Casimir bounds for spins 2 on a singly bridged pair of tetrahedra

All 8 sites have spin s = 2. H = Σ J Sᵢ·Sⱼ over 13 bonds:
J = 1 on 1–2, 1–3, 1–4, 2–3, 2–4, 3–4, 4–5, 5–6, 5–7, 5–8, 6–7, 6–8, 7–8
Bound E₀, the lowest of its 390,625 energies, by splitting H into solvable pieces.

Bounds are rounded outwards (lower ones down, upper ones up). Gaps, the slack and its shares come from the printed numbers.

If H is a sum of pieces, E₀ is at least the sum of their lowest eigenvalues. S(A) sums the spins on the sites A, so S(A)² = Σ s(s+1) + 2Σ Sᵢ·Sⱼ. Two such spins of sizes a and b, coupled to c (written a ⊗ b → c), have S(A)·S(B) = [c(c+1) − a(a+1) − b(b+1)]/2. Images are under the 72 symmetries generated by (2 3), (7 8), (6 7), (1 2) and (1 6)(2 7)(3 8)(4 5).

Minimizing each bond, E₀ ≥ −13×2×(2 + 1) = −78. That would need S₄·S(1,2,3,5) = −4×6 = −24, below its minimum −18.

A star is a site with some of its neighbours. A linear program shares the couplings among stars:
  0.5 S₄·S(1,2,3,5) ≥ −0.5×2×(8 + 1) = −9; likewise S₅·S(4,6,7,8)
  0.5 S₁·S(2,3,4) ≥ −0.5×2×(6 + 1) = −7; likewise S₂·S(1,3,4), S₃·S(1,2,4), S₆·S(5,7,8), S₇·S(5,6,8) and S₈·S(5,6,7)
Pairs in several pieces get their full J: 2×0.5 = 1 on 1–2, 1–4, 4–5 (and pairs equivalent by symmetry). So E₀ ≥ −2×9 − 6×7 = −60. No weights do better: ⟨Sᵢ·Sⱼ⟩ = −5 on 1–2, 1–3, 2–3, 6–7, 6–8, 7–8; −4 on 1–4, 2–4, 3–4, 5–6, 5–7, 5–8; −6 on 4–5 obeys all such inequalities at this energy. But it makes S(1,2,3,4)² = 24 + 2×(−3×5 − 3×4) = −30, below its minimum 0.

Adding triangles and tetrahedra:
  0.5 S(1,2,3,4)² ≥ 0; likewise S(5,6,7,8)²
  S₄·S₅ ≥ −2×(2 + 1) = −6
Subtract the squares' s(s+1) terms, 4×6 = 24. So E₀ ≥ −6 − 24 = −30. Bicliques such as S(1,2)·S(3,4) gain nothing.

S(A)², S(B)² and S(A)·S(B) commute, so mixed pieces are solvable too, bonded or not:
  0.5 S₄·S(1,2,3,5) + 0.1 S(1,2,3,5)² is least at 2 ⊗ 5 → 3: 0.5×(−12) + 0.1×30 = −3 [2 images]
  0.5 S₄·S(1,2,3) + 0.3 S(1,2,3)² is least at 2 ⊗ 2 → 0: 0.5×(−6) + 0.3×6 = −1.2 [2 images]
  −0.2 S₄·S(6,7,8) + 0.1 S(6,7,8)² is least at 2 ⊗ 2 → 4: −0.2×4 + 0.1×6 = −0.2 [2 images]
Pairs in several pieces get their full J: 0.6 + 2×0.2 = 1 on 1–2; 2×0.5 = 1 on 1–4, 4–5; 0.2 − 0.2 = 0 on 1–5 (and pairs equivalent by symmetry). Subtract the squares' s(s+1) terms, 3.2×6 = 19.2. So E₀ ≥ −2×3 − 2×1.2 − 2×0.2 − 19.2 = −28.

Any state's mean energy bounds E₀ from above. A collinear state with 2, 3, 5, 6 down frustrates 1–4, 2–3, 5–6, 7–8 and gives −9×4 + 4×4 = −20. In a coupled state Sᵢ acts as gᵢS(A) (projection theorem), with g = 1 at first. Joining A to B adds the energy K times the product S(A)·S(B), where K = Σ J gᵢgⱼ over the bonds between them:
  Align S(3,5) to 4: g = 1/2.
  Align S(4,7) to 4: g = 1/2.
  S₁ with S₂, 2 ⊗ 2 → 0: product (0 − 6 − 6)/2 = −6, K = 1, energy −6.
  S₆ with S₈, 2 ⊗ 2 → 0: product (0 − 6 − 6)/2 = −6, K = 1, energy −6.
  S(3,5) with S(4,7), 4 ⊗ 4 → 0: product (0 − 20 − 20)/2 = −20, K = 3×1×(1/2)×(1/2) = 0.75, energy −15.
So E₀ ≤ −2×6 − 15 = −27, with S = 0.

method | certified E₀ | relative gap to −27.221
13 bonds | ≥ −78.000 | 187%
+ 46 stars | ≥ −60.000 | 120%
+ 10 triangles and tetrahedra | ≥ −30.000 | 10%
+ 6 bicliques | ≥ −30.000 | 10%
6 pieces as above | ≥ −28.000 | 2.9%
SDP, ⟨O†O⟩ ≥ 0 for O linear in the spins (5 moments, <0.1 s) | ≥ −30.001 | 10%
SDP, O quadratic (37 moments, <0.1 s) | ≥ −27.362 | 0.52%
collinear | ≤ −20.000 | 27%
coupled | ≤ −27.000 | 0.81%
matrix-product state (15 multiplets kept, S = 0, 0.9 s) | ≤ −27.221 | 0

Uncertified ⟨Sᵢ·Sⱼ⟩, averaged over images, in the matrix-product state (coupled state in brackets): −2.00 (−2.00) on 1–2, −1.79 (−1.67) on 1–4, −4.46 (−5.00) on 4–5. The last split's slack, −27.221 + 28 = 0.779, divides among its pieces by how far their means in that state (from unrounded correlations) exceed their minima:
piece | mean | minimum | share with images
0.5 S₄·S(1,2,3) + 0.3 S(1,2,3)² | −0.889 | −1.2 | 80%
0.5 S₄·S(1,2,3,5) + 0.1 S(1,2,3,5)² | −2.953 | −3 | 12%
−0.2 S₄·S(6,7,8) + 0.1 S(6,7,8)² | −0.169 | −0.2 | 8%